Adding strictly correlated electrons to 5 sites of a square lattice

A finite lattice model has any number of electrons, at most one per site. The sites are A (1,0), B (0,1), C (1,1), D (0,2), E (1,2):

    A
  B C
  D E

The softened Coulomb pair energy 300/√(r² + 4) is rounded to w = 134, 122, 106, 100 at squared distances r² = 1, 2, 4, 5. For 0 ≤ x ≤ 0.6 the mean occupations are ρ = A 0.8, B x, C 0.8, D 0.1 + x, E 0.4 + x. A plan is a mixture of configurations (lists of occupied sites) with these means, and V(x) is the least mean repulsion of any plan.

The pair energies are
    B   C   D   E
A 122 134 100 106
B     134 134 122
C         122 134
D             134

Lower bounds. For a potential u on the sites, let c be the least of repulsion minus summed u over the 32 configurations. Averaging over a plan gives V(x) ≥ c + Σ u_i ρ_i(x), a line of slope u_B + u_D + u_E. Each u below is optimal at the stated x, and a configuration that attains c is in brackets.
1. At x = 0, u = (240, 240, 268, 222, 240) has c = 356 − 730 = −374 (ACD) and Σuρ = 524.6 + 702x, so V ≥ 150.6 + 702x.
2. At x = 0.6, u = (362, 412, 424, 390, 396) has c = 746 − 1588 = −842 (ABCD) and Σuρ = 826.2 + 1198x, so V ≥ −15.8 + 1198x.
3. Lines 1 and 2 cross at x ≈ 0.34, where u = (350, 366, 390, 356, 374) has c = 350 − 1090 = −740 (ABE) and Σuρ = 777.2 + 1096x, so V ≥ 37.2 + 1096x.
4. Lines 1 and 3 cross at x ≈ 0.29, where u = (240, 256, 280, 246, 264) has c = 350 − 760 = −410 (ABE) and Σuρ = 546.2 + 766x, so V ≥ 136.2 + 766x.
5. Lines 2 and 3 cross at x ≈ 0.52, where u = (362, 390, 402, 368, 374) has c = 746 − 1522 = −776 (ABCD) and Σuρ = 797.6 + 1132x, so V ≥ 21.6 + 1132x.
6. Lines 1 and 4 cross at x ≈ 0.23, where u = (240, 244, 268, 226, 244) has c = 350 − 728 = −378 (ABE) and Σuρ = 526.6 + 714x, so V ≥ 148.6 + 714x.
7. Lines 3 and 5 cross at x ≈ 0.43, where u = (362, 378, 402, 356, 374) has c = 752 − 1516 = −764 (ABCE) and Σuρ = 796.4 + 1108x, so V ≥ 32.4 + 1108x.
8. Lines 4 and 6 cross at x ≈ 0.24, where u = (240, 256, 280, 238, 256) has c = 350 − 752 = −402 (ABE) and Σuρ = 542.2 + 750x, so V ≥ 140.2 + 750x.

Upper bounds. At both ends, and wherever the highest line changes, a plan attains it:
x = 0: 0.5 AC + 0.2 AE + 0.2 CE + 0.1 ACD costs 0.5·134 + 0.2·106 + 0.2·134 + 0.1·356 = 150.6.
Lines 1 and 6, x = 2/12 = 1/6: 1/3 ACE + 4/15 ACD + 0.2 AE + 1/6 BC + 1/30 CE costs (1/3)·374 + (4/15)·356 + 0.2·106 + (1/6)·134 + (1/30)·134 = 267.6.
Lines 6 and 8, x = 8.4/36 = 7/30: 1/3 ACD + 4/15 ACE + 0.2 ABE + 1/6 CE + 1/30 BC costs (1/3)·356 + (4/15)·374 + 0.2·350 + (1/6)·134 + (1/30)·134 = 315.2.
Lines 8 and 4, x = 4/16 = 0.25: 0.35 ACD + 0.25 ACE + 0.2 ABE + 0.15 CE + 0.05 BCE costs 0.35·356 + 0.25·374 + 0.2·350 + 0.15·134 + 0.05·390 = 327.7.
Lines 4 and 3, x = 99/330 = 0.3: 0.3 ACD + 0.3 ACE + 0.2 BCE + 0.1 ABE + 0.1 ADE costs 0.3·356 + 0.3·374 + 0.2·390 + 0.1·350 + 0.1·340 = 366.
Lines 3 and 7, x = 4.8/12 = 0.4: 0.3 ACDE + 0.2 ABE + 0.2 ACD + 0.2 BCE + 0.1 ACE costs 0.3·730 + 0.2·350 + 0.2·356 + 0.2·390 + 0.1·374 = 475.6.
Lines 7 and 5, x = 10.8/24 = 0.45: 0.4 ACDE + 0.2 ABE + 0.2 BCE + 0.15 ACD + 0.05 ABCE costs 0.4·730 + 0.2·350 + 0.2·390 + 0.15·356 + 0.05·752 = 531.
Lines 5 and 2, x = 37.4/66 = 17/30: 13/30 ACDE + 0.2 ABDE + 0.2 BCE + 2/15 ABCE + 1/30 ABCD costs (13/30)·730 + 0.2·718 + 0.2·390 + (2/15)·752 + (1/30)·746 = 9946/15.
x = 0.6: 0.4 ACDE + 0.2 ABCE + 0.2 ABDE + 0.1 BCDE + 0.1 BCE costs 0.4·730 + 0.2·752 + 0.2·718 + 0.1·780 + 0.1·390 = 703.
Mixing neighbouring plans attains it in between, so V is exact throughout. Its greatest sag below its end-to-end chord is 60.8, and relative to that the largest gap was 31% with 2 lines, 6.6% with 3, 5.1% with 4, 1.2% with 5, 0.66% with 6 and 0.30% with 7.

At a kink two potentials are optimal, so their difference stops a combination of counts n from fluctuating:
x | slope | in every optimal plan
1/6 | 702 → 714 | n(BDE) = 1
7/30 | 714 → 750 | n(BCDE) = 2
0.25 | 750 → 766 | n(DE) = 1
0.3 | 766 → 1096 | n(ABCDE) = 3
0.4 | 1096 → 1108 | n(ABC) = 2
0.45 | 1108 → 1132 | n(BD) = 1
17/30 | 1132 → 1198 | n(BCDE) = 3
For any bias b between 766 and 1096, V(x) − bx is least at x = 0.3. Of the slope's overall rise of 496, the kink where the total number is sharp carries 330 at x = 0.3 (three electrons).